Anisotropic Rabi model with a Kerr term: lowest level of a sector

A doublet (σz = ±1, σ₊ = σ₋† = |↑⟩⟨↓|) couples to an untruncated oscillator a. In units of a's quantum,
H = a†a + 0.25σz + 0.2a†²a² + 0.4(aσ₊ + a†σ₋) + 0.6(a†σ₊ + aσ₋).
Enclose the lowest energy E among the states that H connects to |0,↓⟩ (no quanta).

Bounds are rounded outwards (lower ones down, upper ones up). Gaps, misses and percentage errors come from the printed numbers.

aσ₊ annihilates |0,↓⟩, and a†σ₊ and a†σ₋ alternately generate |0,↓⟩, |1,↑⟩, |2,↓⟩, |3,↑⟩, |4,↓⟩, …. In this chain d(n) = ⟨n|H|n⟩ and β(n) = ⟨n−1|H|n⟩², counting sites from 0.
|2j,↓⟩: d(2j) = 2j − 0.25 + 0.2(2j)(2j−1) = 0.8j² + 1.6j − 0.25, β(2j) = 0.16(2j).
|2j+1,↑⟩: d(2j+1) = (2j+1) + 0.25 + 0.2(2j+1)(2j) = 0.8j² + 2.4j + 1.25, β(2j+1) = 0.36(2j+1).
Thus d = −0.25, 1.25, 2.15, 4.45, 6.15, 9.25, 11.75, 15.65, … and β = 0, 0.36, 0.32, 1.08, 0.64, 1.8, 0.96, 2.52, ….

For any weight q > 0, a link can lower the energy by at most qψ(n)² + (β/q)ψ(n−1)², by a completed square. So H ≥ diag R, with R(n) = d(n) − q(n) − β(n+1)/q(n+1) and q(0) = 0. The weights q(2j) = 2j and q(2j+1) = 1.5(2j+1) give
R(2j) = 0.8j² + 1.6j − 0.25 − 2j − 0.24 = 0.8j² − 0.4j − 0.49,
R(2j+1) = 0.8j² + 2.4j + 1.25 − 1.5(2j+1) − 0.16 = 0.8j² − 0.6j − 0.41.
So R = −0.49, −0.41, −0.09, −0.21, 1.91, … and E ≥ R(0) = −0.49.

Now keep sites 0 to 3 exact. For the tail, q(2j) = 2j and q(2j+1) = 2j+1 give
R(2j) = 0.8j² + 1.6j − 0.25 − 2j − 0.36 = 0.8j² − 0.4j − 0.61,
R(2j+1) = 0.8j² + 2.4j + 1.25 − (2j+1) − 0.16 = 0.8j² + 0.4j + 0.09.
Beyond site 3, R(n) ≥ R(4) = 1.79 ≥ x = −0.4762, so there the pivots of H − x, eliminated inwards by p(n) = d(n) − x − β(n+1)/p(n+1), are at least q(n). From q(4) = 4, rounding down:
p(3): 4.9262 − 0.64/4 → 4.7662
p(2): 2.6262 − 1.08/4.7662 → 2.3996
p(1): 1.7262 − 0.32/2.3996 → 1.5928
p(0): 0.2262 − 0.36/1.5928 → 0.0001
All are positive, so E ≥ −0.4762. The state ψ = (100, −38, 9, −2) has Σψ² = 11529 and Σdψ² = −2500 + 1805 + 174.15 + 17.8 = −503.05, and the links subtract 2(3800√0.36 + 342√0.32 + 18√1.08) ≥ 4984.3, so ⟨H⟩ ≤ (−503.05 − 4984.3)/11529 ≤ −0.4759.

The coupling lowers the level by S = d(0) − E ≈ 0.226. Each row is a separate certificate, whose pivots keep more digits than the worked ones.
last site kept | lower (pivots) | upper (chain cut there) | gap/S | time
1 | −0.480 | −0.460 | 0.088 | 3 ms
2 | −0.4771 | −0.4746 | 0.011 | 3 ms
3 | −0.476036 | −0.475985 | 2.3e-4 | 4 ms
4 | −0.4760169 | −0.4760150 | 8.4e-6 | 3 ms
5 | −0.476015963 | −0.476015947 | 7.1e-8 | 3 ms

The bound −0.49 misses by 6.2% of S, of which 90.9% is ⟨R⟩ − R(0) and 9.1% the dropped squares. Uncertified, ⟨a†a⟩ ≈ 0.138 and ⟨σz⟩ ≈ −0.753.

Second-order perturbation theory about site 0 gives −0.25 − 0.36/1.5 ≈ −0.4900, which is too low by 6.2% of S. Fourth order adds (0.36/1.5²)(0.36/1.5 − 0.32/2.4) ≈ 0.0171, and the sum, −0.4729, is too high by 1.4% of S. Without the odd links (rotating-wave approximation) the lowest level is the unpaired |0,↓⟩, at −0.25, which is too high by 100% of S.

With the couplings scaled by λ, new round weights, and the miss and S taken from each row's upper bound:
λ | bound from the least R | E | its miss/S
0.25 | −0.2650000 | [−0.2649343, −0.2649342] | 0.44%
0.5 | −0.31000 | [−0.30899, −0.30898] | 1.7%
1.5 | −0.7900 | [−0.7319, −0.7318] | 12%
2 | −1.1500 | [−1.0626, −1.0625] | 11%
3 | −2.150 | [−1.928, −1.927] | 13%